One electron on the bare nuclei of C₅H₇NSi (SMILES [SiH3]c1ccccn1)

The 14 nuclei of C₅H₇NSi are fixed by this idealized Z-matrix, in bohr and degrees:
Si1
C2 Si1 3.55
C3 C2 2.65 Si1 122
C4 C3 2.65 C2 119 Si1 180
C5 C4 2.65 C3 119 C2 0
C6 C5 2.6 C4 118 C3 0
N7 C6 2.55 C5 124 C4 0
H8 Si1 2.8 C2 112 C3 120
H9 Si1 2.8 C2 112 C3 −120
H10 Si1 2.8 C2 110 C3 0
H11 C3 2.05 C2 121 Si1 0
H12 C4 2.05 C3 120 C2 180
H13 C5 2.05 C4 121 C3 180
H14 C6 2.05 C5 121 C4 180
One nonrelativistic electron in ℝ³ has H = −½Δ − Σ Zᵢ/rᵢ in atomic units. We enclose the deepest levels of this ion, C₅H₇NSi⁵⁷⁺.

Bounds are rounded outwards (lower ones down, upper ones up). Percentages come from the printed numbers.

Near a nucleus Z, the other 13 attract by Φ + U₁ + U₂ + …, where the multipole Uₗ has the angular mean square (Mₗrˡ)²/(2l+1), so M₁ is the field. Its 1s level should be near e = −Z²/2 − Φ. Distances are shown rounded, but all sums use them unrounded.
Si1: Φ = 6/3.55 + 6/5.44 + 6/7.89 + 6/8.77 + 6/7.61 + 7/5.21 + 3×1/2.8 + 1/5.73 + 1/9.52 + 1/10.8 + 1/9.10 ≈ 7.922, so e ≈ −105.922. The fields, 0.48 from C2, 0.26 from N7, 0.20 from C3, 0.13 from H8 and 9 more, combine to M₁ = 1.07; M₂ = 0.192 and M₃ = 0.077.

Cutting space into disjoint balls and their exterior, with Neumann conditions, lowers every level. For a nucleus alone in a ball of radius d, the slopes of hydrogen's regular s and p solutions at Zd give floors, in units of Z²: Si (d = 1) has its first two levels above −0.501×196 and −0.127×196; N (d = 0.7) has no level under −0.508×49; C (d = 0.7) has no level under −0.522×36; H (d = 0.6) has no level under −2.557. In N7's ball the others attract by at most Σ Z/(distance − 0.7) ≈ 14/4.51 + 2×6/1.85 + 6/3.84 + 6/4.57 + 6/3.85 + 2×1/5.54 + 1/6.79 + 1/5.70 + 1/6.62 + 1/5.69 + 1/3.19, which rounds up to 15.4. The exterior's potential is harmonic, so it is lowest on some ball's surface. For each ball, here are that attraction, the floors under its first two levels, and the floor under the potential on its surface.
ball | others | first | second | surface
Si1 | 10.2 | −108.4 | −35.1 | −24.2
C2 | 17.8 | −36.6 | – | −26.4
C3 | 15.7 | −34.5 | – | −24.3
C4 | 14.7 | −33.5 | – | −23.3
C5 | 14.5 | −33.3 | – | −23.1
C6 | 15.3 | −34.1 | – | −23.9
N7 | 15.4 | −40.3 | – | −25.4
H11 (the worst H) | 14.5 | −17.1 | – | −16.2
So at most one level lies under ρ = −40.3, set by N7's first level, and the ground energy is at least −108.4, against −1682 for the united atom. The balls tried give no ρ a full hartree above the 1s levels of C and N, so those aren't enclosed.

With that count, Temple's lower bound lies about σ²/(−40.3 − e) under the energy of a trial function with variance σ². A plain 1s has σ² ≈ M₁²/Z² + 9M₂²/2Z⁴ + 45M₃²/Z⁶. The factor 1 + Σ Uₗ(1/(lZ²) + r/((l+1)Z)), over l ≤ L, cancels those multipoles and gains about 9M₁²/4Z⁴ + 15M₂²/2Z⁶ + 525M₃²/8Z⁸.
Si1: σ² ≈ 1.07²/196 + 0.192²/8537 + 0.077²/167323 ≈ 0.0058, and with every remainder bounded it is at most 0.0059, costing 0.0059/65.6 = 9.0×10⁻⁵. Polarizing gains 6.7×10⁻⁵ + 3.7×10⁻⁸ + 2.6×10⁻¹⁰, and leaves σ² ≤ 4.9×10⁻⁶, 7.2×10⁻⁸, 3.3×10⁻⁸ for L = 1, 2, 3.

Temple's and Ritz's bounds take 0.1 s of interval arithmetic. The table has the level's enclosure without polarization, its widths before rounding as L grows, and the best enclosure.
level | near | L=0 | widths at L=1, 2, 3 | best | width/Φ
1 | Si1 | [−105.922191, −105.922100] | 7×10⁻⁸, 1×10⁻⁹, 4×10⁻¹⁰ | [−105.922168001, −105.922168000] | 1×10⁻⁸%

To more digits Si1's e is in [−105.9221006, −105.9221005], so level 1 lies between 6.74×10⁻⁵ and 6.76×10⁻⁵ below it. The balls' −108.4 was 2.3% too low.